The vorticity at which a superconducting disc nucleates in a non-uniform field

The linearized Ginzburg–Landau operator H = (−i∇ − A)² acts on the continuum disc r < 1, with ∂ψ/∂r = −½ψ at r = 1. The field is B = 8 − 8r², plus a line of 0.25 flux quanta at the centre, where ψ vanishes, so A_φ = 0.25/r + 4r − 2r³. Which angular factor e^(imφ) has the lowest level E, and what is E?

Bounds, including those on the potential, are rounded outwards (lower ones down, upper ones up). Gaps come from the printed numbers.

The enclosed flux is Φ = 0.25 + 4r² − 2r⁴ quanta, and sector m has the potential (m − Φ)²/r². Since 0.25 ≤ Φ ≤ 2.25, any m < 0 or m > 3 has a higher potential everywhere than the nearer of those two, and can't be lowest. Put x = r² and write the radial function as r^|m − 0.25| f(x). For f > 0 obeying the boundary conditions, a sector's lowest level lies within the range of Hf/f (Barta). When its numerator and denominator are expanded in x^j(1 − x)^(n − j), with n the larger degree, Hf/f is a weighted mean of the ratios of their coefficients. Numerical solutions suggest separating the sectors at 3.5.

The potential alone exceeds 3.8 for m = 0.

m = 1: Hf = −4x f″ − 7f′ − (6 − 19x + 16x² − 4x³)f, with f′(1) = −(5/8)f(1).
  f = 19 − 22x + 18x² − 9x³ + 2x⁴, f′ = −22 + 36x − 27x² + 8x³,
  Hf/f = (40 + 97x − 425x² + 672x³ − 559x⁴ + 254x⁵ − 68x⁶ + 8x⁷)/(19 − 22x + 18x² − 9x³ + 2x⁴).
The ratios are 40/19 ≈ 2.105, 377/111 ≈ 3.396, 997/285 ≈ 3.498, 1402/416 ≈ 3.370, 1219/371 ≈ 3.286, 654/201 ≈ 3.254, 188/61 ≈ 3.082, 19/8 ≈ 2.375, all below 3.5.

m = 2: Hf = −4x f″ − 11f′ − (14 − 23x + 16x² − 4x³)f, with f′(1) = −(9/8)f(1).
  f = 30 − 49x + 50x² − 35x³ + 15x⁴ − 3x⁵, f′ = −49 + 100x − 105x² + 60x³ − 15x⁴,
  Hf/f = (119 − 124x − 312x² + 1164x³ − 1606x⁴ + 1147x⁵ − 449x⁶ + 108x⁷ − 12x⁸)/(30 − 49x + 50x² − 35x³ + 15x⁴ − 3x⁵).
The ratios are 119/30 ≈ 3.97, 828/191 ≈ 4.34, 2152/547 ≈ 3.93, 3352/916 ≈ 3.66, 3524/975 ≈ 3.61, 2447/672 ≈ 3.64, 1044/292 ≈ 3.58, 259/73 ≈ 3.55, 35/8 ≈ 4.38, all above 3.5.

m = 3: Hf = −4x f″ − 15f′ − (22 − 27x + 16x² − 4x³)f, with f′(1) = −(13/8)f(1).
  f = 42 − 72x + 61x² − 29x³ + 6x⁴, f′ = −72 + 122x − 87x² + 24x³,
  Hf/f = (156 + 400x − 1957x² + 2957x³ − 2179x⁴ + 870x⁵ − 212x⁶ + 24x⁷)/(42 − 72x + 61x² − 29x³ + 6x⁴).
The ratios are 156/42 ≈ 3.71, 1492/222 ≈ 6.72, 3719/511 ≈ 7.28, 4632/666 ≈ 6.95, 3539/530 ≈ 6.68, 1781/256 ≈ 6.96, 526/69 ≈ 7.62, 59/8 ≈ 7.38, all above 3.5.

So the ground state has m = 1. Polynomials fitted to flatten Hf/f about the numerical energies, checked exactly, for it and for m = 2, which lies about 0.715 higher:
degree | E ≥ | E ≤ | m = 2 level ≥ | ≤ | E's gap/splitting | seconds
3 | 2.2 | 3.7 | 2.3 | 4.9 | 2.1 | 0.01
4 | 2.94 | 3.22 | 3.53 | 4.05 | 0.39 | 0.01
6 | 3.0874 | 3.0954 | 3.799 | 3.814 | 0.011 | 0.02
8 | 3.09142 | 3.09156 | 3.80645 | 3.80669 | 2.0e-4 | 0.03
11 | 3.09148637 | 3.09148654 | 3.80656837 | 3.80656866 | 2.4e-7 | 0.04

The candidate sectors' lowest levels are about 6.785 (m = 0), 3.0915 (m = 1), 3.8066 (m = 2) and 7.029 (m = 3).

The lowest sector as B is scaled, with the flux line fixed:
factor | m | lower | upper
0.3 | 0 | 2.3797 | 2.3798
0.55 | 1 | 2.3280 | 2.3281
0.85 | 1 | 2.6714 | 2.6715
1 | 1 | 3.0914 | 3.0915
1.1 | 1 | 3.4598 | 3.4599
So E is lower at factor 0.55 than at 0.3, although the field is stronger.